TM gap above band 4 of a hexagonal photonic crystal of round rods, with plane group p3m1

Light in the plane of an infinite crystal obeys −∇²E = (2πν)² εE, for the field perpendicular to the plane, where ν is 1 over the vacuum wavelength. The cell is spanned by two unit vectors 120° apart. With centres in fractional coordinates, ε = 4 in discs of radius 0.14 centred at (0.15, 0.3), (0.15, 0.85) and (0.7, 0.85); and ε = 1 elsewhere. Bound max ν₄(k) and min ν₅(k) over the Brillouin zone.

Bounds, including that on |k|, are rounded outwards (lower ones down, upper ones up). So are the percentages that bound gap/midgap, which come from the printed bounds on ν.

Wave vectors are listed in the reciprocal basis, so exp(2πi G·r) is periodic for integers G = (h, j), and |G|² = (4/3)[h² + hj + j²]. The discs fill f = 3×π×0.14²/(√3/2) ≈ 0.2133 of the cell. So ε has mean 1.640 and Fourier coefficients 3 × f F S, where F = 2J₁(x)/x at x = 2π|G| × radius, and S is the mean of exp(−2πi G·r) over the centres. These are the first few, with each entry calculated from unrounded values:

G | G² | x | F | S | coefficient
(1, 0) | 4/3 | 1.02 | 0.876 | 0.289 − 0.222i | 0.162 − 0.125i
(1, 1) | 4 | 1.76 | 0.660 | −0.301 | −0.127
(2, 0) | 16/3 | 2.03 | 0.566 | −0.476 − 0.830i | −0.172 − 0.300i
(2, 1) | 28/3 | 2.69 | 0.332 | −0.074 − 0.407i | −0.016 − 0.086i
(3, 0) | 12 | 3.05 | 0.211 | −0.364 − 0.402i | −0.049 − 0.054i
(2, 2) | 16 | 3.52 | 0.074 | 0.873 | 0.041
(3, 1) | 52/3 | 3.66 | 0.038 | 0.214 + 0.119i | 0.005 + 0.003i

Write [g] for a function's matrix in the kept plane waves. Ritz's method, with [ε], gives upper bounds. By Cauchy–Schwarz, multiplication by a positive g is at least the operator that is [1/g]⁻¹ on those waves and 0 on the rest. Apply that to g = c − ε, with a constant c > 4. The omitted waves then decouple and see ε = c. So replacing [ε] by c − [1/g]⁻¹ gives lower bounds, so long as each omitted wave has |k + G|² ≥ cν².

Symmetry and time reversal leave 1/12 of the zone, a triangle with corners Γ = (0, 0), M = (1/2, 0) and K = (1/3, 1/3). There |k| ≤ 0.6667, so c = (least omitted |G| − 0.6667)²/1.18², rounded down, serves up to ν = 1.18. Where a coarse search puts the edges:

waves | next G² | c | ν₄ at Γ | ν₅ at (1/12, 1/12) | time
13 | 16/3 | 1.93 | ≤ 0.961, no lower bound | ≤ 1.005, no lower bound | 4 ms
43 | 52/3 | 8.78 | [0.919, 0.940] | [0.958, 0.982] | 11 ms
121 | 48 | 28.1 | [0.9339, 0.9371] | [0.9749, 0.9784] | 58 ms
349 | 388/3 | 82.3 | [0.93603, 0.93657] | [0.97717, 0.97779] | 0.97 s

With 349 waves, the symmetry points and corners have:

k | vacuum ν² | ν₄ | ν₅
Γ | 0, 4/3 (×6) | [0.936, 0.937] | [1.005, 1.007]
M | 1/3 (×2), 1 (×2), 7/3 (×4) | [0.834, 0.835] | [1.105, 1.107]
K | 4/9 (×3), 16/9 (×3) | [0.895, 0.897] | [1.101, 1.103]

The quadratic form is convex in k. So on a triangle, the top Ritz value in the centre's four lowest states is greatest at a corner, and bounds ν₄ from above. Five triangles give ν₄ ≤ 0.9544:

corners | its ν there
Γ, (1/8, 0), (1/12, 1/12) | 0.9544, 0.9351, 0.9357
(1/12, 1/12), (1/4, 0), (1/6, 1/6) | 0.9286, 0.8910, 0.8943
(1/8, 0), (1/4, 0), (1/12, 1/12) | 0.9302, 0.8840, 0.9321
(1/6, 1/6), M, K | 0.9003, 0.8635, 0.9315
(1/4, 0), M, (1/6, 1/6) | 0.8816, 0.8404, 0.9127

For ν₅, take the lower-bound form, replace it by its tangent in k at the centre, and add a large penalty, of rank four, on its own four lowest states there. The least eigenvalue is then at most ν₅², and concave in k, so it's least at a corner. Five triangles give ν₅ ≥ 0.9623:

corners | its ν there
Γ, (1/8, 0), (1/12, 1/12) | 0.9847, 0.9684, 0.9623
(1/12, 1/12), (1/4, 0), (1/6, 1/6) | 0.9679, 1.0109, 1.0030
(1/8, 0), (1/4, 0), (1/12, 1/12) | 0.9731, 1.0106, 0.9684
(1/6, 1/6), M, K | 0.9898, 1.0834, 1.0710
(1/4, 0), M, (1/6, 1/6) | 1.0140, 1.0933, 0.9830

Now bisect the worst cell repeatedly, each half keeping its parent's bound if that is better.

triangles | max ν₄ ≤ | min ν₅ ≥ | gap/midgap ≥ | time
1 + 1 | 1.0197 | 0.8477 | not proved | 0.4 s
5 + 5 | 0.9544 | 0.9623 | 0.8% | 2.8 s
20 + 20 | 0.9387 | 0.9730 | 3.5% | 9.9 s
80 + 80 | 0.9379 | 0.9744 | 3.8% | 36 s

So 0.9379 < ν < 0.9744 has no TM mode. Conversely ν₄ ≥ 0.9373 at (1/16, 0) and ν₅ ≤ 0.9752 at (1/16, 1/16), which encloses both edges and limits the ratio to 4.0%. Before rounding, the cutoff's uncertainty in those two levels makes up 87% of the enclosures' combined width. Those two Ritz states hold 44% and 43% of their electric energy where ε = 4.

TE modes fill this gap: band 4 runs from below 0.891 at M to above 1.118 at K.

With 151 waves and other sizes:

radius | max ν₄ | min ν₅
0.125 | [0.974, 0.978] | [1.019, 1.024]
0.135 | [0.948, 0.952] | [0.987, 0.992]
0.145 | [0.920, 0.925] | [0.955, 0.960]
0.155 | [0.893, 0.897] | [0.922, 0.927]

Raising ε anywhere lowers every frequency, so 0.952 < ν < 0.955 stays free of TM modes even if each radius errs independently by up to 0.005.